Eight neutrons in the 0k17/2 shell with a hexadecapole force: bounds on the lowest I = 1 level

Eight neutrons occupy one j = 17/2 orbit, a finite basis of 18 states. In MeV,
H = −n₀ − 0.65 n₂ − 0.05 n₄ + 0.39 n₆ + 0.36 n₈ − 0.07 n₁₀ − 0.39 n₁₂ − 0.03 n₁₄ + 0.44 n₁₆,
where n_J counts the pairs of angular momentum J = 0, 2, …, 16. The pair energies are those of a pure hexadecapole–hexadecapole attraction, rounded. Bound E, the lowest of the ten levels with total spin I = 1.

Bounds are rounded outwards (lower ones down, upper ones up), and the certificate's collected terms down. Gaps and percentages come from the printed numbers.

⟨H⟩ depends only on the mean n_J ≥ 0, so minimizing it under any conditions that every state obeys bounds E from below. There are 8·7/2 = 28 pairs, so E ≥ 28·(−1) = −28. Written as a sum over pairs, I² fixes X = 6 n₂ + 20 n₄ + 42 n₆ + 72 n₈ + 110 n₁₀ + 156 n₁₂ + 210 n₁₄ + 272 n₁₆ at I(I + 1) + 8·6·j(j + 1) = 2 + 3876 = 3878. These sum rules give −12.84, at n₀ = 245/78 and n₁₂ ≈ 24.86.

The square of the rank-k multipole operator (k = 2, …, 17) can't be negative. Recoupled into pairs, it is G_k = 8 + 2 Σ R_k(J) n_J ≥ 0, with R_k(J) = −18{17/2 17/2 J; 17/2 17/2 k} (a 6j symbol). With v particles unpaired (the seniority), the quasi-spin Casimir gives n₀ = (8 − v)(12 − v)/36. The levels divide into 4 with v = 6 and 6 with v = 8, so n₀ ≤ 1/3.

Of these 17 inequalities the minimum violates six. Each step imposes the violated one that raises the bound most. Only the closest runners-up are named, and bounds come from the unrounded minima.
1. G₁₁ ≈ 8 − 2 n₀ + 0.9118 n₂ − 0.565 n₄ + 0.3878 n₆ − 0.3473 n₈ + 0.4639 n₁₀ − 0.6766 n₁₂ − 0.2446 n₁₄ − 0.0104 n₁₆ is −15.1 there. Imposing G₁₁ ≥ 0 gives E ≥ −10.25, at n₂ ≈ 5.331, n₁₂ ≈ 16.935 and n₁₄ ≈ 5.734. In its place, G₂ (which was −11) would give −11.74, n₀ ≤ 1/3 would give −11.89 and G₁₃ (which was −5.2) would give −12.25.
2. G₁₂ ≈ 8 + 2 n₀ − 1.0065 n₂ + 0.7724 n₄ − 0.6705 n₆ + 0.5802 n₈ − 0.3031 n₁₀ − 0.5584 n₁₂ − 0.0918 n₁₄ − 0.0025 n₁₆ is −7.35 there. Imposing G₁₂ ≥ 0 gives E ≥ −9.41, at n₀ ≈ 1.87, n₂ ≈ 5.38, n₁₂ ≈ 9.47 and n₁₄ ≈ 11.28. In its place, G₁₀ (which was −3.7) would give −9.47, G₂ (which was −3.7) would give −9.84 and G₃ (which was −3.7) would give −9.86.
3. Imposing n₀ ≤ 1/3 gives E ≥ −7.48, at n₀ = 1/3, n₂ ≈ 4.13, n₄ ≈ 2.82, n₁₂ ≈ 10.27 and n₁₄ ≈ 10.45. In its place, G₃ (which was −13) would give −8.34.
4. G₃ = 8 − (9044 n₀ + 7091 n₂ + 3241 n₄ − 994 n₆ − 3766 n₈ − 3595 n₁₀ − 329 n₁₂ + 3640 n₁₄ + 1904 n₁₆)/4522 is −8.83 there. Imposing G₃ ≥ 0 gives E ≥ −6.93, at n₀ = 1/3, n₂ ≈ 2.20, n₄ ≈ 2.47, n₁₀ ≈ 3.85, n₁₂ ≈ 11.66 and n₁₄ ≈ 7.49. In its place, G₁₀ (which was −2.1) would give −7.19.
5. G₂ = 8 + (6460 n₀ + 5749 n₂ + 4195 n₄ + 2050 n₆ − 290 n₈ − 2285 n₁₀ − 3251 n₁₂ − 2360 n₁₄ + 1360 n₁₆)/3230 is −4.1 there. Imposing G₂ ≥ 0 gives E ≥ −6.43, at n₀ = 1/3, n₂ ≈ 2.61, n₄ ≈ 2.90, n₁₀ ≈ 3.11, n₁₂ ≈ 12.39, n₁₄ ≈ 4.52 and n₁₆ ≈ 2.13.
Now all 17 hold. For a certificate, subtract the conditions with rounded multipliers, collect terms, and give all 28 pairs the lowest coefficient:
H ≥ H − 0.18755 G₁₁ − 0.43308 G₁₂ − 1.0525 (1/3 − n₀) − 0.14228 G₃ − 0.12108 G₂ − 0.0031182 (X − 3878)
≥ 4.6696 − 0.3962 n₀ − 0.3963 n₂ − 0.3963 n₄ + 0.3685 n₆ − 0.1583 n₈ − 0.3963 n₁₀ − 0.3963 n₁₂ − 0.3962 n₁₄ − 0.3962 n₁₆
≥ 4.6696 − 28·0.3963 ≥ −6.43.
Leaving out one group at a time, the linear program falls to −9.86 without the even-rank G_k, to −7.55 without seniority and to −7.55 without the odd-rank G_k.

Trial states in this sector bound E from above. One of greatest G₂, with n_J ≈ 0.06, 1.69, 2.25, 3.28, 3.10, 3.82, 3.95, 4.06, 5.78, gives E ≤ 1.74. The best I = 1 vector in 1,502 determinants (0.4 s), with n_J ≈ 0.29, 1.23, 2.34, 2.01, 3.15, 3.62, 6.41, 5.15, 3.80, gives E ≤ −0.53. The best vector's excess of 5.90 MeV over −6.43 comes from the certificate's terms (multiplier times value in the unrounded state), led by 0.43308·4.48 for G₁₂ (33%), 0.7648·2.01 for n₆ (26%), 0.238·3.15 for n₈ (13%), 0.14228·4.46 for G₃ (11%) and 0.18755·2.94 for G₁₁ (9%).

For O of the form a†a†a† (T1) or a†a†a (T2), the three-body terms of O†O + OO† ≥ 0 cancel, which leaves 46 matrix conditions on the n_J, of size ≤ 9. Step 5 violates 32, above all T2 at rank 11/2. That one implies 85 n₀ − 23 n₂ − 9 n₄ − 3 n₆ + 96 n₈ + 49 n₁₀ − 29 n₁₂ + 15 n₁₄ − 21 n₁₆ ≥ 0, where step 5 has −242, and this cut alone gives −5.74. With all 46, a minimum (uncertified) has n_J ≈ 0.33, 2.57, 2.07, 0.58, 1.54, 4.32, 8.41, 5.24, 2.93.
conditions | E ≥ | gap | time
sum rules | −12.84 | 570% | <1 ms
linear program | −6.43 | 273% | 2 ms
+ T1 | −4.25 | 172% | 20 ms
+ T2 | −3.78 | 150% | 50 ms
Gaps to the upper bound are shares of the 2.16 MeV of binding below 1.63, the mean energy of all states. So −3.78 ≤ E ≤ −0.53 MeV, with the lower bound from the T2 row, whose own certificate isn't printed.

Nearby spins have these numbers of levels, two lower bounds and upper bound.
I | levels | linear program | + T1, T2 | E ≤
0 | 12 | −7.56 | −4.08 | −3.22
1 | 10 | −6.43 | −3.78 | −0.53
2 | 32 | −7.54 | −4.07 | −2.31
3 | 30 | −6.98 | −4.06 | −1.15
4 | 51 | −7.48 | −4.03 | −2.52
5 | 48 | −6.93 | −4.00 | −1.57
6 | 66 | −7.39 | −3.96 | −2.38
7 | 61 | −6.85 | −3.91 | −1.53
The ground state lies at or below −3.22. Run on all 40 possible spins, listed or not, the linear program leaves I ≤ 30 for it, the least bound among the rest being −3.07 at I = 31. Adding T1 and T2 leaves I ≤ 15, the least bound among the rest being −3.13 at I = 16.